A particle in an octomino

· A B C D ·
E F · · G H

A to H are unit squares. Bound the lowest eigenvalue λ of the continuum −∇² in the lettered region, with ψ = 0 on its walls. How is the kinetic energy shared between the directions?

Bounds, including the ranges in percent, are rounded outwards (lower ones down, upper ones up). Gaps and those ranges come from the printed bounds.

Enlarging the region lowers λ, so the enclosing 6×2 box gives λ ≥ π²(1/36 + 1/4) ≥ 2.741. Rounding it into a disc of the same area 8 also lowers it (Faber–Krahn), so λ ≥ 2.4048²π/8 ≥ 2.271. Along a wall-to-wall chord of length ℓ, the kinetic energy is at least π²/ℓ² per unit probability. Summed over the axis-parallel chords through a point, 1/ℓ² is 1/16 + 1/4 = 5/16 in A and D; 1/4 + 1/4 = 1/2 in F and G; 1/16 + 1 = 17/16 in B and C; 1/4 + 1 = 5/4 in E and H. So λ ≥ 5π²/16 ≥ 3.084.

The inscribed 4×1 rectangle ABCD gives λ ≤ 17π²/16 ≤ 10.49. A better trial state mixes the normalized ground states of four rectangles, each extended by zero: u₁ on ABCD (4×1, level 10.49), u₂ on AF (1×2, level 12.34), u₃ on DG (1×2, level 12.34) and u₄ on EF (2×1, level 12.34). Where they overlap, (∫uᵢuⱼ, ∫∇uᵢ·∇uⱼ) is (0.144, 0.445) for u₁u₂ and u₁u₃; (0.360, 1.78) for u₂u₄. These are rounded to the safe side, and ψ = 10u₁ + 6u₂ + 3u₃ + 4u₄ has ∫ψ² ≥ 204.2 and ∫|∇ψ|² ≤ 1967.28, so λ ≤ 9.635.

Hersch's method gives each shared edge its own number p, and adds p∫ψ² over that edge to the energy on one side and −p∫ψ² on the other, which changes nothing in total. Each square then separates into intervals with these Robin coefficients at their ends (∞ at walls), and λ is at least the lowest square's level. The table gives each interval's two coefficients and its ground state, with rounded constants and coordinates measured within the square, and adds up the exact levels, each rounded down.

square | x ends: ground state | y ends: ground state | level ≥
A | (∞, 1.5): sin(2.17x) | (0.1, ∞): sin(1.63(1−y)) | 4.72 + 2.66 = 7.38
B | (−1.5, 0): cosh(1.62(1−x)) | (∞, ∞): sin(πy) | −2.64 + 9.86 = 7.22
C | (0, −1.5): cosh(1.62x) | (∞, ∞): sin(πy) | −2.64 + 9.86 = 7.22
D | (1.5, ∞): sin(2.17(1−x)) | (0.1, ∞): sin(1.63(1−y)) | 4.72 + 2.66 = 7.38
E | (∞, −1.7): sinh(1.55x) | (∞, ∞): sin(πy) | −2.42 + 9.86 = 7.44
F | (1.7, ∞): sin(2.22(1−x)) | (∞, −0.1): sin(1.50y) | 4.94 + 2.26 = 7.20
G | (∞, 1.7): sin(2.22x) | (∞, −0.1): sin(1.50y) | 4.94 + 2.26 = 7.20
H | (−1.7, ∞): sinh(1.55(1−x)) | (∞, ∞): sin(πy) | −2.42 + 9.86 = 7.44

Hence λ ≥ 7.20, set by F and G. Subdividing tightens this. Each row below uses the optimal p on its grid for the lower bound, and Rayleigh–Ritz with piecewise biquadratic functions for the upper one. Graded parts grow as 1:3:5:… from both ends.

parts per side | numbers p | functions | lower | upper | gap/upper | time
1 | 7 | 15 | 7.30 | 8.78 | 17% | 7 ms
2 equal | 46 | 93 | 7.82 | 8.64 | 9.5% | 20 ms
4 equal | 220 | 441 | 8.18 | 8.56 | 4.4% | 40 ms
8 equal | 952 | 1905 | 8.37 | 8.54 | 2.0% | 0.1 s
8 graded | 952 | 1905 | 8.434 | 8.518 | 0.99% | 90 ms
16 graded | 3952 | 7905 | 8.491 | 8.515 | 0.28% | 0.5 s

The certificate's 7.20 closes 76% of the gap between the chords' 3.084 and the upper bound 8.515.

Let T be the ground state's kinetic energy along the x axis. Multiplying that term by t is the same as dividing lengths along the axis by √t, and the new level is at most 8.515 + (t − 1)T.

t | lower | upper | hence
0.25 | 4.492 | 4.504 | T ≤ 5.37
0.64 | 6.892 | 6.922 | T ≤ 4.51
0.81 | 7.712 | 7.749 | T ≤ 4.23
1.21 | 9.136 | 9.177 | T ≥ 2.95
1.44 | 9.667 | 9.703 | T ≥ 2.61
4 | 12.011 | 12.025 | T ≥ 1.16

With 8.491 ≤ λ ≤ 8.515, T is 34% to 50% of λ along x (the best trial state has 42.4%).